Random springs in a harmonic bcc lattice: the zero-point energy

Atoms of mass 1 (A) and 1/2 (B) on an infinite bcc lattice with A atoms at the corners of cubes and B atoms at their centres move in three dimensions. A spring along the unit vector d costs ½K(d·(x_i − x_j))², with K = 1 to first neighbours (4 springs per atom). Independently, with probability 1/2, each spring has its stiffness multiplied by 4.
Bound the quantum ground-state energy per atom, e, with ħ = 1.

Bounds and ranges, including those in percent, are rounded outwards (lower ends down, upper ends up). Gaps and other percentages come from the printed bounds.

Let ξ = 1 or 4 be the factor on a spring's stiffness, so that ξ_k = ⟨ξᵏ⟩ = 5/2, 17/2, 65/2, 257/2. With D the force-constant matrix in mass-weighted coordinates, e = ½ tr √D per atom. This is 2.7666 to 2.7703 if every ξ = 1, and 5.5333 to 5.5405 if every ξ = 4. It is jointly concave in the ξ's and, as a trace norm, jointly convex in their square roots. By Jensen's inequality, the uniform crystal with ξ = 5/2 gives e ≤ 4.381, and that with ξ = 9/4 = ⟨√ξ⟩² gives e ≥ 4.150. The latter is also the energy of two pure domains, up to rounding.

At most μ₀ = 3 modes per atom can have ω > 0. The moments μ_k = tr Dᵏ per atom are sums over closed walks on the springs. Staying on one has the weight K(1/m_i + 1/m_j), and stepping to another at the same atom ±K/m times the cosine of their angle. Using one spring j times brings a factor ξ_j:
μ₁ = 12ξ₁ = 30
μ₂ = 36ξ₂ + (100/3)ξ₁² = 1543/3
μ₃ = 108ξ₃ + 300ξ₁ξ₂ + 40ξ₁³ = 10510
μ₄ = 324ξ₄ + 1200ξ₁ξ₃ + (18172/27)ξ₂² + (24016/27)ξ₁²ξ₂ − (1640/27)ξ₁⁴ = 4187555/18

Now 2e sums ω over the modes, and μ_k sums ω²ᵏ. By Hölder's inequality, e ≤ ½√(μ₀μ₁) ≤ 4.744 and e ≥ ½√(μ₁³/μ₂) ≥ 3.622. Polynomials that are nonnegative for ω ≥ 0 and have no odd power beyond ω, summed over the modes, do better:
(ω − 2)²(ω − 5)²(ω² + 14ω + 59) = ω⁶ − 68ω⁴ + 2211ω² − 6860ω + 5900 ≥ 0, so 13720e ≤ 5900μ₀ + 2211μ₁ − 68μ₂ + μ₃, or e ≤ 4.342.
ω(ω − 3)²(ω − 5)²(79ω³ + 1264ω² + 7201ω + 15360) = 79ω⁸ − 5597ω⁶ + 145549ω⁴ − 2066175ω² + 3456000ω ≥ 0, so 6912000e ≥ 2066175μ₁ − 145549μ₂ + 5597μ₃ − 79μ₄, or e ≥ 3.988.

Such polynomials with n double roots need the moments up to μ_2n, and the best roots are Gauss nodes. The moments are exact, from an expansion in the fluctuations of ξ with the listed number of terms.
n | μ_2n/μ_(2n−1) | terms | e ≥ | e ≤ | gap/upper bound | seconds from n − 1 to n
2 | 22.1 | 8106 | 4.000 | 4.330 | 7.6% | 0.02
3 | 24.0 | 138234 | 4.126 | 4.269 | 3.3% | 0.4
4 | 25.1 | 2324466 | 4.170 | 4.249 | 1.9% | 7
In all, 4.170 ≤ e ≤ 4.249.

The random mixture lies 0.3% to 2.4% above two pure domains. At other probabilities, with n = 3 or the domains for the lower bound:
probability | μ₁ | μ₂ | e ≥ | e ≤ | excess over domains
0.1 | 15.6 | 439/3 | 3.043 (domains) | 3.108 | at most 2.2%
0.25 | 21 | 3277/12 | 3.458 (domains) | 3.559 | at most 3.0%
0.75 | 39 | 9517/12 | 4.841 (domains) | 4.940 | at most 2.1%
0.9 | 44.4 | 2935/3 | 5.256 (domains) | 5.322 | at most 1.3%